The best order of 6 unequal screened charges in a linear harmonic trap

6 classical particles move on the x axis: 2 of kind A (charge q = 2, trap energy x²) and 4 of kind B (charge q = 3, trap energy 0.5x²). A pair at distance r adds qq′ exp(−r)/r. Find the order in the ground state, and enclose its energy E₀.

Bounds, including the cost of other orders, are rounded outwards (lower ones down, upper ones up), and the closest rival's energy down and its slack up. Percentages come from the printed bounds.

Clusters first. Write each trap energy as kx²/2. The k total 8, so Lagrange's identity bounds the trap energy below by Σ_pairs kk′r²/16, and each pair can be minimized alone.
pair | number | energy | best r | minimum
AA | 1 | (1/4)r² + 4 exp(−r)/r | 1.61 | 1.1446
AB | 8 | (1/8)r² + 6 exp(−r)/r | 2.092 | 0.9011
BB | 6 | (1/16)r² + 9 exp(−r)/r | 2.649 | 0.6789
So E₀ ≥ 12.42. The sum of a triple's three such pair energies has the minimum (certified as below) AAB 3.485 (×4), BAB 2.789 (×12), BBB 2.735 (×4). Each pair lies in 4 triples, and dividing the total by 4 gives E₀ ≥ 14.58. The 15 clusters of 4, divided by 6, give 17.29. The 6 clusters of 5, divided by 4, give 19.81.

In a fixed order each pair energy is convex in x′ − x, so it lies above its tangent at trial positions, a constant force qq′ e⁻ʳ(1 + r)/r². The particles then decouple. With G the net force on one from the others, minimizing kx²/2 − Gx gives E ≥ E_trial − Σ (kx − G)²/(2k) for that whole order. Take BBAABB at −2.98, −1.56, −0.45, 0.45, 1.56, 2.98. For each later particle, a row gives the distance, the pair energy and the force on that particle.
B₁ | 1.42, 1.53199, 2.6109 | 2.53, 0.18891, 0.2636 | 3.43, 0.05665, 0.0732 | 4.54, 0.02116, 0.0258 | 5.96, 0.0039, 0.0045
B₂ | 1.11, 1.7814, 3.3863 | 2.01, 0.39997, 0.599 | 3.12, 0.12738, 0.1682 | 4.54, 0.02116, 0.0258
A₃ | 0.9, 1.80698, 3.8147 | 2.01, 0.39997, 0.599 | 3.43, 0.05665, 0.0732
A₄ | 1.11, 1.7814, 3.3863 | 2.53, 0.18891, 0.2636
B₅ | 1.42, 1.53199, 2.6109
particle | G | kx | slack
B₁ | −2.978 | −2.98 | 2.0×10⁻⁶
B₂ | −1.5684 | −1.56 | 3.5×10⁻⁵
A₃ | −0.837 | −0.9 | 0.00099
A₄ | 0.837 | 0.9 | 0.00099
B₅ | 1.5684 | 1.56 | 3.5×10⁻⁵
B₆ | 2.978 | 2.98 | 2.0×10⁻⁶
The rows' pair energies sum to 1.80261 + 2.32991 + 2.2636 + 1.97031 + 1.53199, and the trap adds 11.71900. The minimum for BBAABB is therefore in [21.6153, 21.6175].

trial for BBAABB | lower | upper | gap/E₀
equal spacing 1.2 from −3, matched to the equilibrium | 10 | 23 | 60%
equilibrium rounded to 0.1 | 19.2 | 21.8 | 12%
equilibrium rounded to 0.01 | 21.6153 | 21.6175 | 0.010%
equilibrium rounded to 0.001 | 21.617242 | 21.617288 | 0.00021%
Measured from the final upper bound, the cluster bounds leave 43%, 33%, 20% and 8.4%.

The closest rival, BAABBB, taken at −2.6, −1.25, −0.34, 0.67, 1.87, 3.25, has the unbalanced forces 0.025, −0.035, −0.004, −0.039, 0.015, 0.029, so it can't go below its energy less its slack, 22.872 − 0.002 = 22.87. Certifying all 9 orders (up to reflection) at their equilibria, in interval arithmetic, took 0.02 s.
rank | order | spacings | E, at least
1 | BBAABB | 1.42, 1.11, 0.90, 1.11, 1.42 | 21.617284
2 | BAABBB | 1.35, 0.91, 1.01, 1.20, 1.38 | 22.87
3 | BABABB | 1.33, 1.00, 1.00, 1.10, 1.40 | 23.02
4 | BABBAB | 1.32, 0.98, 1.11, 0.98, 1.32 | 24.63
5 | ABABBB | 1.04, 1.02, 1.00, 1.19, 1.37 | 25.88
6 | ABBABB | 1.02, 1.13, 0.97, 1.09, 1.39 | 26.25
7 | AABBBB | 0.96, 0.96, 1.11, 1.17, 1.36 | 26.87
8 | ABBBAB | 1.00, 1.11, 1.09, 0.96, 1.30 | 28.02
9 | ABBBBA | 0.99, 1.09, 1.07, 1.09, 0.99 | 31.54
The first equilibrium's energy is at most 21.617285. So 21.617284 ≤ E₀ ≤ 21.617285, and the ground state is BBAABB. Any inequivalent order costs at least 1.2 more, about 5.6% of E₀.